Certified bond orders and spin densities of a seven-site cluster with 11 bonds in the Hubbard model

The seven sites have one orbital each, and the 11 bonds are 1–2–3–4–5, 6–7, 1–4, 1–5, 2–4, 2–5, 3–6 and 3–7. The Hamiltonian is H = −t Σ hᵢⱼ + Σ εᵢnᵢ + U Σ nᵢ↑nᵢ↓, where hᵢⱼ = Σσ (c†ᵢσ cⱼσ + h.c.) hops along a bond. Here t = 1 and U = 4, so energies are in units of t. The site energy εᵢ is 1 on site 3, and 0 elsewhere.

Consider the lowest state of this finite lattice model with seven electrons and total spin S = Sᶻ = 1/2, or the equal mixture if there are several. We bound its expectation values of 12 local operators X, such as h₆₇, Sᶻ₂, n₁↑n₁↓ and S₆·S₇. A bond's order is ⟨hᵢⱼ⟩/2.

Bounds are rounded outwards (lower ones down, upper ones up). Ratios and percentages come from the printed numbers.

The one-electron levels are −3.311, −1.660, 0.519, 1 (three times) and 2.452, so seven free electrons leave an open shell, with one in the three orbitals at 1. A Lanczos vector of spin 1/2 over 1225 determinants shows that the lowest doublet has ⟨H⟩ ≤ −3.2962, against −2.5887 for the best determinant found, a correlation energy of 0.7075. So that doublet's ⟨X⟩ lies between the least and greatest values over all moments that obey its ceiling on ⟨H⟩, make ⟨A†B⟩ a positive semidefinite matrix, and have ⟨A†Z⟩ = 0 for Z = Σnᵢ − 7 and the total Sᶻ − 1/2 and S⁺. They are also invariant under the eight permutations of the sites that preserve H. A and B run over 1, cᵢσ, nᵢ, nᵢ↑nᵢ↓, cᵢ↑cᵢ↓ and the spins Sᵢ and the families below, together with adjoints, spin-rotated images and i ↔ j.

level | added | moments | ⟨H⟩ ≥ | room under the ceiling | room/correlation energy | seconds for all X
1 | nᵢ↓cᵢ↑ on the 7 sites | 168 | −4.6133 | 1.3171 | 186% | 2.0
2 | Sᶻᵢcⱼ↑ + S⁻ᵢcⱼ↓ on the 11 bonds; Sᶻᵢcₖ↑ + S⁻ᵢcₖ↓ on the 6 pairs i, k two bonds apart | 564 | −3.5371 | 0.2409 | 34% | 12
3 | c†ᵢσ cⱼσ′ and cᵢσ cⱼσ′ on the 11 bonds; c†ⱼ↓cᵢ↑cᵢ↓ on the 11 bonds; nᵢcⱼ↑ on the 11 bonds | 1424 | −3.3928 | 0.0966 | 14% | 73
4 | stationarity conditions, ⟨[H, A†B]⟩ = 0, true of any eigenstate, for A and B of the form cᵢ↑ or nᵢ↓cᵢ↑ | 1424 | −3.3769 | 0.0807 | 11% | 58

Each end of each interval on ⟨X⟩ has its own verified certificate.

X | level 1 | level 2 | level 3 | level 4 | symmetry-averaged trial state
h₁₂ | [−0.04, 1.00] | [0.18, 0.77] | [0.254, 0.650] | [0.297, 0.603] | 0.334
h₁₅ | [−0.86, 1.95] | [−0.03, 1.66] | [0.237, 1.512] | [0.347, 1.325] | 1.283
h₂₃ | [−0.21, 1.32] | [0.44, 1.15] | [0.589, 1.089] | [0.659, 1.007] | 0.980
h₂₄ | [−0.85, 1.82] | [−0.07, 1.22] | [0.054, 0.837] | [0.123, 0.763] | 0.266
h₆₇ | [−0.59, 1.98] | [0.28, 1.75] | [0.507, 1.612] | [0.613, 1.401] | 1.377
h₆₇ − h₂₄ | [−1.68, 2.33] | [−0.67, 1.57] | [−0.157, 1.397] | [−0.025, 1.206] | 1.111
Sᶻ₂ | [−0.25, 0.36] | [−0.14, 0.34] | [−0.078, 0.312] | [−0.057, 0.304] | 0.293
Sᶻ₃ | [−0.25, 0.49] | [−0.14, 0.31] | [−0.125, 0.180] | [−0.114, 0.155] | −0.095
n₁↑n₁↓ | [0.00, 0.35] | [0.024, 0.205] | [0.040, 0.142] | [0.064, 0.121] | 0.073
n₂↑n₂↓ | [0.00, 0.35] | [0.04, 0.25] | [0.075, 0.219] | [0.100, 0.180] | 0.168
S₂·S₄ | [−0.74, 0.74] | [−0.48, 0.21] | [−0.252, 0.183] | [−0.216, 0.167] | 0.153
S₆·S₇ | [−0.75, 0.75] | [−0.68, 0.11] | [−0.632, −0.055] | [−0.582, −0.086] | −0.569

No level proves that ⟨h₆₇⟩ > ⟨h₂₄⟩ or that the spin density on site 3 is negative, as in the trial state. Subtracting level 4's intervals of h₆₇ and h₂₄ would give [−0.150, 1.278], 1.16 times as wide as bounding the difference itself. Stationarity narrows the intervals by 7% for Sᶻ₂ up to 44% for n₂↑n₂↓.

A worse trial state raises the ceiling. At level 3 the interval for h₂₄ then grows like this:

ceiling raised by | room | interval | width/√room
0 | 0.0966 | [0.054, 0.837] | 2.5
0.1 | 0.1966 | [−0.046, 1.125] | 2.6
0.3 | 0.3966 | [−0.212, 1.520] | 2.8
1 | 1.0966 | [−0.710, 1.909] | 2.5

From the first row to the third, the width goes as the room to the power 0.56.